Anderson's cluster bound for the three-state quantum Potts model on the infinite chain

Each site is bonded to its two nearest neighbours. Each site has one of three colours. A bond with equal colours has energy J, and each change of one site's colour has amplitude −h. Enclose the ground-state energy per site, e₀, for
  (a) J = −3; h = 1
  (b) J = −3; h = 2

Bounds are rounded outwards (lower ones down, upper ones up). Percentages come from the rounded numbers as printed.

(a) The lattice contains an open chain of four sites, with bonds 1–2, 2–3, 3–4. Let K be the same model on this cluster, with J = −6; h = 1 on sites 1, 4 and 2 elsewhere. Its couplings total ΣJ = −18, Σh = 6, which is what H has for 6 sites, counting half of each bond at a site. The lattice's symmetries reach every site and every bond, so all copies of K add up to a multiple of H. Hence e₀ is at least K's lowest level divided by that number of sites.

No off-diagonal element is positive, so by Perron–Frobenius some ground state is nonnegative and has every symmetry. Up to the site permutation (1 4)(2 3), and renaming the colours, the amplitudes (with their weights) are ψ₁ on AAAA (3), ψ₂ on AAAB (12), ψ₃ on AABA (12), ψ₄ on AABB (6), ψ₅ on AABC (12), ψ₆ on ABAB (6), ψ₇ on ABAC (12), ψ₈ on ABBA (6), ψ₉ on ABBC (6), ψ₁₀ on ABCA (6). The weight w counts the configurations that share an amplitude. K is symmetric for the squared norm Σ wψ², and ⟨K⟩ = Σ wψ(Kψ)/Σ wψ². On the amplitudes, K acts as
  (Kψ)₁ = −18ψ₁ − 4ψ₂ − 8ψ₃
  (Kψ)₂ = −ψ₁ − 13ψ₂ − 2ψ₄ − 2ψ₅ − 2ψ₆ − 2ψ₇ − ψ₈ − ψ₉
  (Kψ)₃ = −2ψ₁ − 8ψ₃ − ψ₄ − ψ₅ − ψ₆ − ψ₇ − 2ψ₈ − 2ψ₁₀
  (Kψ)₄ = −4ψ₂ − 2ψ₃ − 12ψ₄ − 6ψ₅
  (Kψ)₅ = −2ψ₂ − ψ₃ − 3ψ₄ − 6ψ₅ − 3ψ₇ − 2ψ₉ − ψ₁₀
  (Kψ)₆ = −4ψ₂ − 2ψ₃ − 6ψ₇
  (Kψ)₇ = −2ψ₂ − ψ₃ − 3ψ₅ − 3ψ₆ − 2ψ₉ − ψ₁₀
  (Kψ)₈ = −2ψ₂ − 4ψ₃ − 6ψ₈ − 2ψ₉ − 4ψ₁₀
  (Kψ)₉ = −2ψ₂ − 4ψ₅ − 4ψ₇ − 2ψ₈ − 6ψ₉
  (Kψ)₁₀ = −4ψ₃ − 2ψ₅ − 2ψ₇ − 4ψ₈
For any positive ψ, the lowest level is a weighted average of the entry-by-entry ratios Kψ/ψ, as the overlap of ψ with that nonnegative ground state shows. So the least ratio is a lower bound (Barta). ψ = (99, 32, 24, 30, 16, 12, 10, 15, 13, 10) gives Kψ = (−2102, −679, −508, −632, −340, −236, −208, −316, −276, −208), so e₀ ≥ (−85/4)/6 = −85/24 ≥ −3.5417.

For an upper bound, give every site the unnormalized amplitudes (9, 2, 2). Two colours agree with probability 6593/7921, and the operator that sums all changes of a site's colour has the mean 80/89. With 1 bond per site, e₀ ≤ −3·(6593/7921) − 80/89 ≤ −3.3959.

Hence −3.5417 ≤ e₀ ≤ −3.3959, a gap of 6.1% of the trial energy's depth below the spectrum's mean (at −1).

(b) The lattice contains an open chain of three sites, with bonds 1–2, 2–3. Let K be the same model on this cluster, with J = −6; h = 6 on site 2 and 1 elsewhere. Its couplings total ΣJ = −12, Σh = 8, which is what H has for 4 sites.

Up to the site permutation (1 3), and renaming the colours, the amplitudes (with their weights) are ψ₁ on AAA (3), ψ₂ on AAB (12), ψ₃ on ABA (6), ψ₄ on ABC (6). Now
  (Kψ)₁ = −12ψ₁ − 4ψ₂ − 12ψ₃
  (Kψ)₂ = −ψ₁ − 13ψ₂ − ψ₃ − 7ψ₄
  (Kψ)₃ = −6ψ₁ − 2ψ₂ − 6ψ₃ − 2ψ₄
  (Kψ)₄ = −14ψ₂ − 2ψ₃
ψ = (92, 55, 50, 42) gives Kψ = (−1924, −1151, −1046, −870), so e₀ ≥ (−1151/55)/4 = −1151/220 ≥ −5.2319.

For an upper bound, give every site the unnormalized amplitudes (1, 1, 1). Two colours agree with probability 1/3, and the operator that sums all changes of a site's colour has the mean 2. With 1 bond per site, e₀ ≤ −3·(1/3) − 2·2 = −5.

Hence −5.2319 ≤ e₀ ≤ −5, a gap of 5.8% of the trial energy's depth below the spectrum's mean (at −1).